Klein–Gordon levels of a spinless particle in the Gaussian well, from both sides

In the continuum in three dimensions (ħ = c = 1, unit mass), (E − V)²ψ = (1 − ∇²)ψ with V = −1.4e^(−0.02r²). Bound the lowest positive E for ℓ = 2, ℓ = 3 and ℓ = 4. Errors are relative to the binding energy 1 − E.

Bounds are rounded outwards (lower ones down, upper ones up). Errors come from the printed numbers.

In each sector, and for any φ(r), completing a square gives 1 − ∇² ≥ M = 1 + φ′ + (2ℓ + 2)φ/r − φ². A solution needs (E − V)² ≥ M somewhere, and V ≤ 0, so E ≥ inf L with L = V + √M. From above, a trial energy E < 1 is at or above the level once ⟨(E − V)²⟩ ≥ 1 + ⟨p²⟩ in some state, so any reduced radial function u gives E ≤ ⟨V⟩ + √(1 + ⟨p²⟩ − ⟨V²⟩ + ⟨V⟩²). From a simple start, and with coefficients from convex optimization, each step adds the term that does best and can be rounded and proved in interval arithmetic, with near ties going to the shorter formula. A few of the others, picked by rank, are compared with it, using unrounded and uncertified optima. The tables give L at a few radii, the lower bound's error, and the time to round and prove it. Errors are measured from the middle of a validated node count's interval.

Take ℓ = 2.
1. With φ = 0.8, M = 4.8/r + 0.36 and L ≥ 0.219, tightest at r ≈ 3.5.
2. Adding r/(100 + r²) removes 87% of the error. That gain would be 99% as large with r e^(−0.1r) and 12% with r e^(−2r). With φ = 0.1 + 22.5r/(100 + r²), M = 0.6/r + 0.99 + 157.5/(100 + r²) − 4.5r/(100 + r²) − 551.25r²/(100 + r²)² and L ≥ 0.2773, tightest at r ≈ 3.1.
3. Adding e^(−0.1r) removes 99% of the error. That gain would be 98% as large with r/√(100 + r²) and 10% with r/(2 + r). With φ = −0.7 + 32.485r/(100 + r²) + 0.7095e^(−0.1r), M = −4.2/r + 0.51 + 4.257e^(−0.1r)/r + 0.92235e^(−0.1r) − 0.50339025e^(−0.2r) + 227.395/(100 + r²) + 45.479r/(100 + r²) − 46.096215r e^(−0.1r)/(100 + r²) − 1120.245225r²/(100 + r²)² and L ≥ 0.285843, tightest at r ≈ 2.8 and 5.3.
4. Adding r/√(100 + r²) removes 66% of the error. That gain would be 98% as large with 1/(10 + r) and 78% with r/(0.25 + r²). With φ = −0.37 + 32.53r/(100 + r²) + 0.3726e^(−0.1r) − 0.2847r/√(100 + r²), φ′ + 6φ/r = −2.22/r + 162.65(140 + r²)/(100 + r²)² + 0.03726(60/r − 1)e^(−0.1r) − 0.5694(350 + 3r²)/(100 + r²)^(3/2) and L ≥ 0.285908, tightest at r ≈ 3.6.
A node count gives 0.2859419 < E < 0.2859420.
step | L(2) | L(2.6) | L(3.6) | L(4.9) | L(7) | error | time
1 | 0.369 | 0.262 | 0.221 | 0.291 | 0.497 | 9.4% | 20 ms
2 | 0.2932 | 0.2802 | 0.2790 | 0.2932 | 0.3140 | 1.2% | 60 ms
3 | 0.286057 | 0.285850 | 0.285873 | 0.285861 | 0.28741 | 0.014% | 0.2 s
4 | 0.285914 | 0.285921 | 0.285908 | 0.285928 | 0.286706 | 0.0048% | 0.3 s
u = r³ e^(−0.86r) has ⟨p²⟩ = 0.7396, ⟨V⟩ ≈ −0.9944 and ⟨V²⟩ ≈ 1.0440, so the root is about 1.2979 and E ≤ 0.304 (2.5%). u = r³ e^(−1.61√(r² + 36)) has ⟨p²⟩ ≈ 0.7559720, ⟨V⟩ ≈ −1.0272149 and ⟨V²⟩ ≈ 1.0867002, so the root is about 1.3131802 and E ≤ 0.285966 (0.0034%). The Schrödinger level, near 0.3452 with its rest mass, is too high by about 8.3%.

Take ℓ = 3.
1. With φ = 0.9, M = 7.2/r + 0.19 and L ≥ 0.394, tightest at r ≈ 4.0.
2. Adding r/(25 + r²) removes 25% of the error. That gain would be 97% as large with r e^(−r). The constant drops out. With φ = 10r/(25 + r²), M = 1 + 90/(25 + r²) − 120r²/(25 + r²)² and L ≥ 0.408, tightest at r ≈ 4.5.
3. Adding r/(400 + r²) removes 53% of the error. That gain would be 99% as large with r e^(−0.05r). With φ = 6r/(25 + r²) + 33r/(400 + r²), M = 1 + 54/(25 + r²) + 297/(400 + r²) − 48r²/(25 + r²)² − 396r²/((25 + r²)(400 + r²)) − 1155r²/(400 + r²)² and L ≥ 0.431, tightest at r ≈ 4.0.
A node count gives 0.4511203 < E < 0.4511204.
step | L(2) | L(3.1) | L(4.2) | L(5.5) | L(7) | error | time
1 | 0.654 | 0.430 | 0.396 | 0.460 | 0.578 | 10% | 20 ms
2 | 0.587 | 0.469 | 0.411 | 0.435 | 0.543 | 7.9% | 30 ms
3 | 0.498 | 0.447 | 0.431 | 0.460 | 0.522 | 3.7% | 70 ms
u = r⁴ e^(−0.97r) has ⟨p²⟩ = 0.9409, ⟨V⟩ ≈ −0.9078 and ⟨V²⟩ ≈ 0.8815, so the root is about 1.3724 and E ≤ 0.465 (2.5%). u = r⁴ e^(−1.65√(r² + 36)) has ⟨p²⟩ ≈ 0.9553931, ⟨V⟩ ≈ −0.9343954 and ⟨V²⟩ ≈ 0.9087004, so the root is about 1.3855640 and E ≤ 0.451169 (0.0089%).

Take ℓ = 4.
1. With φ = 0.84, M = 8.4/r + 0.2944 and L ≥ 0.53, tightest at r ≈ 4.1.
2. Adding r e^(−0.1r) removes 87% of the error. That gain would be 98% as large with r/(100 + r²). The constant drops out. With φ = 0.3458r e^(−0.1r), M = 1 + 3.8038e^(−0.1r) − 0.03458r e^(−0.1r) − 0.11957764r²e^(−0.2r) and L ≥ 0.595, tightest at r ≈ 4.0 and 13.
3. Adding r/(5 + r) removes 54% of the error. That gain would be 86% as large with r/√(25 + r²). With φ = 0.48r e^(−0.1r) − 0.74r/(5 + r), M = 1 + 5.28e^(−0.1r) − 0.048r e^(−0.1r) − 0.2304r²e^(−0.2r) − 8.14/(5 + r) + 0.7104r²e^(−0.1r)/(5 + r) + 0.74r/(5 + r)² − 0.5476r²/(5 + r)² and L ≥ 0.6003, tightest at r ≈ 4.8.
A node count gives 0.6048456 < E < 0.6048457.
step | L(2) | L(3.7) | L(4.8) | L(6.1) | L(8) | error | time
1 | 0.828 | 0.537 | 0.547 | 0.628 | 0.770 | 19% | 20 ms
2 | 0.6408 | 0.5960 | 0.5988 | 0.6149 | 0.6304 | 2.5% | 50 ms
3 | 0.6523 | 0.6066 | 0.6003 | 0.6039 | 0.6086 | 1.2% | 80 ms
u = r⁵ e^(−1.1r) has ⟨p²⟩ = 1.21, ⟨V⟩ ≈ −0.8514 and ⟨V²⟩ ≈ 0.7800, so the root is about 1.4680 and E ≤ 0.617 (3.1%). u = r⁵ e^(−1.52√(r² + 25)) has ⟨p²⟩ ≈ 1.1335679, ⟨V⟩ ≈ −0.8418771 and ⟨V²⟩ ≈ 0.7491284, so the root is about 1.4467884 and E ≤ 0.604912 (0.017%).

Without the node counts, the best bounds above put the steps from one of these levels to the next between 0.145 and 0.166, and between 0.149 and 0.174.